Casimir inequalities for a spin-(1, ½, 5/2, ½) Heisenberg strip with four sites and one hexagon per cell

Each cell n ∈ ℤ has spins aₙ, bₙ, cₙ and dₙ of lengths 1, ½, 5/2 and ½ (ħ = 1), and

H = Σₙ [aₙ·bₙ + aₙ·cₙ + dₙ·aₙ₊₁ + bₙ·bₙ₊₁ + cₙ·dₙ].

Bound the ground-state energy per cell, e, in exact rationals by adding angular momenta.

Bounds and percentage ranges are rounded outwards (lower ends down, upper ends up), but a fraction's decimal after ≈ is rounded to the nearest. The gap and percentages come from the printed bounds.

Averaged over n, let x = ⟨aₙ·bₙ⟩, y = ⟨aₙ·cₙ⟩, z = ⟨dₙ·aₙ₊₁⟩, u = ⟨bₙ·bₙ₊₁⟩ and v = ⟨cₙ·dₙ⟩, so that e = x + y + z + u + v. A block here is two groups of spins, with one coupling inside each and one between them. The pairs in a group of total length A add up to [A(A + 1) − Σs(s + 1)]/2, and groups of lengths A ≥ B have a scalar product in [−B(A + 1), AB]. A block's lowest level is a linear inequality on the means, and a linear program combines these.

Single bonds give x ≥ −1, y ≥ −7/2, z ≥ −1, u ≥ −3/4 and v ≥ −7/4, so e ≥ −1 − 7/2 − 1 − 3/4 − 7/4 = −8.

Blocks of three spins:
- a₁·(b₁ + c₁) ≥ −1×(3 + 1), so x + y ≥ −4 (the last optimum had −9/2).
- d₁·(c₁ + a₂) ≥ −½×(7/2 + 1), so z + v ≥ −9/4 (was −11/4).
- b₂·(b₁ + b₃) ≥ −½×(1 + 1), so u ≥ −1/2 (was −3/4).
Then e = (x + y) + (z + v) + u ≥ −4 − 9/4 − 1/2 = −27/4 = −6.75. An optimal point is x = −3/4, y = −13/4, z = −3/4, u = −1/2, v = −3/2. Such blocks of four, five or six gain nothing in x, y, z, u and v alone.

All two-group blocks of up to six among nine consecutive spins (ordered a₁, b₁, c₁, d₁, a₂, …), with 32 unknowns, stay at −27/4.

From above, take products of blocks in which two groups at full length are coupled to their least total spin. The projection theorem gives the moments, and a bond between blocks has their product. Periods of 1 and 2 cells were searched.
- Single spins, repeated every two cells: point a₁, d₁, b₂, c₂ up and b₁, c₁, a₂, d₂ down. Then x = −1/2, y = −5/2, z = −1/2, u = −1/4 and v = −5/4, so e ≤ −5.
- Pairs, repeated every two cells: couple c₁ with a₁ to total spin 3/2, pointing up, so that ⟨a₁·c₁⟩ = −7/2, ⟨cᶻ₁⟩ = 21/10 and ⟨aᶻ₁⟩ = −3/5; likewise c₂ with a₂, pointing down; point b₁, d₂ up and d₁, b₂ down. Then x = −3/10, y = −7/2, z = −3/10, u = −1/4 and v = −21/20, so e ≤ −27/5 = −5.4.
- Up to five spins, repeated every two cells: couple b₁ + c₁ (spin 3) with a₁ + d₁ (spin 3/2) to total spin 3/2, pointing up, so that ⟨a₁·b₁⟩ = −2/3, ⟨b₁·d₁⟩ = −1/3, ⟨a₁·c₁⟩ = −10/3, ⟨c₁·d₁⟩ = −5/3, ⟨bᶻ₁⟩ = 2/5, ⟨cᶻ₁⟩ = 2, ⟨aᶻ₁⟩ = −3/5 and ⟨dᶻ₁⟩ = −3/10; likewise b₂ + c₂ with a₂ + d₂, pointing down. Then x = −2/3, y = −10/3, z = −9/50, u = −4/25 and v = −5/3, so e ≤ −901/150 ≈ −6.0067.

Numerically, weighted clusters of 9 spins certify e ≥ −6.480 (0.3 s for the best cluster tried), and a matrix-product state of bond dimension 32 certifies e ≤ −6.369 (2 s). The gap between the rational bounds −27/4 and −901/150 is 0.743, about 12% of |e| ≈ 6.369. By the numerical bounds, the rational lower bound's own error is 36 to 52% of that gap.

The matrix-product state has x = −0.557, y = −3.328, z = −0.450, u = −0.353 and v = −1.680 (uncertified). Its excess over −27/4, which includes its own error, is the sum of each inequality's slack times its multiplier:

inequality | slack | multiplier | product
x + y ≥ −4 | 0.115 | 1 | 0.115
z + v ≥ −9/4 | 0.120 | 1 | 0.120
u ≥ −1/2 | 0.147 | 1 | 0.147

These products, from the rounded means, add up to 0.382.